Lower bounds from smaller clusters, for charges (+2, −2, −2, +3, −1) of masses (3, 2, 2, 1, 1) in a plane

Five point charges move in a continuous plane, with H = Σ pᵢ²/2mᵢ + Σᵢ<ⱼ qᵢqⱼ/rᵢⱼ and ħ = 1. Particles 1 to 5 have charges +2, −2, −2, +3, −1 and masses 3, 2, 2, 1, 1. E is the bottom of the spectrum, at zero total momentum, with identical particles symmetric in space. Labels such as 12 name groups of particles. Bound E by splitting H.

Bounds are rounded outwards (lower ones down, upper ones up). Gaps, and percentages of them, come from the printed numbers.

If H is split into pieces, E is at least the sum of their ground energies. An attraction −g/r with kinetic energy νk²/2, where the momentum k is conjugate to the separation, has the ground energy −2g²/ν. An isolated pair has ν = 1/mᵢ + 1/mⱼ:
attracting pairs | g | ν | energy alone
12, 13 | 4 | 5/6 | −38.4
15 | 2 | 4/3 | −6
24, 34 | 6 | 1.5 | −48
45 | 3 | 2 | −9

Drop the repulsions (14, 23, 25, 35) and divide each particle's kinetic energy equally among its attractions. Rounded down, the pairs get ν₁₂ = ν₁₃ = 0.3611; ν₁₅ = 11/18; ν₂₄ = ν₃₄ = 7/12; ν₄₅ = 5/6, so E ≥ −2[2 × 16/0.3611 + 4/(11/18) + 2 × 36/(7/12) + 9/(5/6)] ≥ −458.79. Better, particle 1 gives 0.5 to 12 and 0.5 to 13; 2 gives 0.6 to 12 and 0.4 to 24; 3 gives 0.6 to 13 and 0.4 to 34; 4 gives 0.5 to 24 and 0.5 to 34; 5 gives 0.4 to 15 and 0.6 to 45. Then ν₁₂ = ν₁₃ = 7/15; ν₁₅ = 0.4; ν₂₄ = ν₃₄ = 0.7; ν₄₅ = 0.6, and E ≥ −2[2 × 16/(7/15) + 4/0.4 + 2 × 36/0.7 + 9/0.6] ≥ −392.86.

At zero total momentum p₁ can be eliminated, and any combination Σcₙpₙ with cⱼ − cᵢ = 1 (and c₁ = 0) is conjugate to the separation of i and j. A semidefinite program picks
k₁₂ = p₂ + 0.355p₃ + 0.549p₄ + 0.391p₅, ν₁₂ = 0.604
k₁₃ = 0.355p₂ + p₃ + 0.549p₄ + 0.391p₅, ν₁₃ = 0.604
k₁₅ = 0.108p₂ + 0.108p₃ + 0.146p₄ + p₅, ν₁₅ = 0.576
k₂₄ = −0.34p₂ + 0.146p₃ + 0.66p₄ + 0.106p₅, ν₂₄ = 1.045
k₃₄ = 0.146p₂ − 0.34p₃ + 0.66p₄ + 0.106p₅, ν₃₄ = 1.045
k₄₅ = −0.039p₂ − 0.039p₃ − 0.223p₄ + 0.777p₅, ν₄₅ = 0.906
To three decimals, Σνk² is 0.831p₂² + 0.831p₃² + 1.332p₄² + 1.331p₅² + 0.666p₂·p₃ + 0.665p₂·p₄ + 0.667p₂·p₅ + 0.665p₃·p₄ + 0.667p₃·p₅ + 0.665p₄·p₅, and twice the kinetic energy is 0.833p₂² + 0.833p₃² + 1.333p₄² + 1.333p₅² + 0.667p₂·p₃ + 0.667p₂·p₄ + 0.667p₂·p₅ + 0.667p₃·p₄ + 0.667p₃·p₅ + 0.667p₄·p₅. Unrounded, the latter minus the former is positive semidefinite. So E ≥ −2[2 × 16/0.604 + 4/0.576 + 2 × 36/1.045 + 9/0.906] ≥ −277.52.

A triple can also keep part of a repulsion. Each takes a positive part of the kinetic form, which fixes its three ν (rounded here, with their shares of the isolated values; the rest of each is spent in triples that lack that pair). Its energy is at least inf (hφ)/φ for its Hamiltonian h and any φ > 0 (Barta). Here log φ is a polynomial of 255 terms in compactified distances, and Bernstein expansions verify the infimum. With optimized shares:
123: potential −1.36/r₁₂ − 1.36/r₁₃ + 1.52/r₂₃, with ν₁₂ = 0.2670 (32%), ν₁₃ = 0.2670 (32%), ν₂₃ = 0.0521 (5.2%). Its pair 12 alone would have −13.85, and the triple is above −15.788.
125 (and likewise 135): potential −0.44/r₁₂ − 1/r₁₅ + 0.8/r₂₅, with ν₁₂ = 0.08338 (10%), ν₁₅ = 0.36370 (27%), ν₂₅ = 0.15848 (11%). Its pair 15 alone would have −5.499, and the triple is above −5.575.
124 (and likewise 134): potential −2.2/r₁₂ − 2.94/r₂₄ + 3/r₁₄, with ν₁₂ = 0.4190 (50%), ν₂₄ = 0.6384 (43%), ν₁₄ = 0.1227 (9.2%). Its pair 24 alone would have −27.08, and the triple is above −27.953.
234: potential −2.4/r₂₄ − 2.4/r₃₄ + 2.48/r₂₃, with ν₂₄ = 0.5801 (39%), ν₃₄ = 0.5801 (39%), ν₂₃ = 0.0622 (6.2%). Its pair 24 alone would have −19.86, and the triple is above −24.420.
245 (and likewise 345): potential −0.66/r₂₄ − 1.5/r₄₅ + 1.2/r₂₅, with ν₂₄ = 0.1439 (9.6%), ν₄₅ = 0.6090 (30%), ν₂₅ = 0.2219 (15%). Its pair 45 alone would have −7.389, and the triple is above −7.520.
No attraction goes to 145. So E ≥ −15.788 − 2 × 5.575 − 2 × 27.953 − 24.420 − 2 × 7.520 ≥ −122.31.

From above, 300 correlated Gaussians give E ≤ −97.22, in ball arithmetic. Relative to that energy:
pieces | E ≥ | gap | seconds
pairs, equal shares | −458.79 | 372% | –
pairs, tuned shares | −392.86 | 304% | –
pairs, mixed momenta | −277.52 | 185% | 0.03
triples | −122.31 | 26% | 420
Thus −122.31 ≤ E ≤ −97.22, from the row for triples. Triples close 86% of the gap that pairs leave.

The rest is uncertified. The triples' own trial energies add up to −120.60, so up to about 6.8% of their gap comes from bounding them, and the rest from the splitting. With the repulsions dropped, the best triples would give about −265. In the Gaussian state the repulsion is 43.0 (14), 32.0 (23) and 13.8 (25, 35), or 49% of the pairs' gap of 180.30. Each triple's mean in that state exceeds its bound. The last column is the loss, relative to |E|, of the best splitting without that triple and its copies.
triple | mean | excess, over all copies | loss without it
123 | −12.780 | 3.008 | 3.1%
125 (×2) | −4.004 | 3.142 | 3.6%
124 (×2) | −23.232 | 9.442 | 52%
234 | −19.306 | 5.114 | 16%
245 (×2) | −5.334 | 4.372 | 9.8%

The relaxations' optimal ⟨1/r⟩, beside the Gaussian state's:
pairs | coupling | pairs' optimum | triples' optimum | Gaussians
12, 13 | −4 | 26.5 | 15 | 13.9
14 | +6 | dropped | 5.7 | 7.17
15 | −2 | 13.9 | 6.9 | 3.80
23 | +4 | dropped | 6.2 | 7.99
24, 34 | −6 | 23.0 | 13 | 12.7
25, 35 | +2 | dropped | 3.4 | 3.46
45 | −3 | 13.2 | 6.5 | 3.87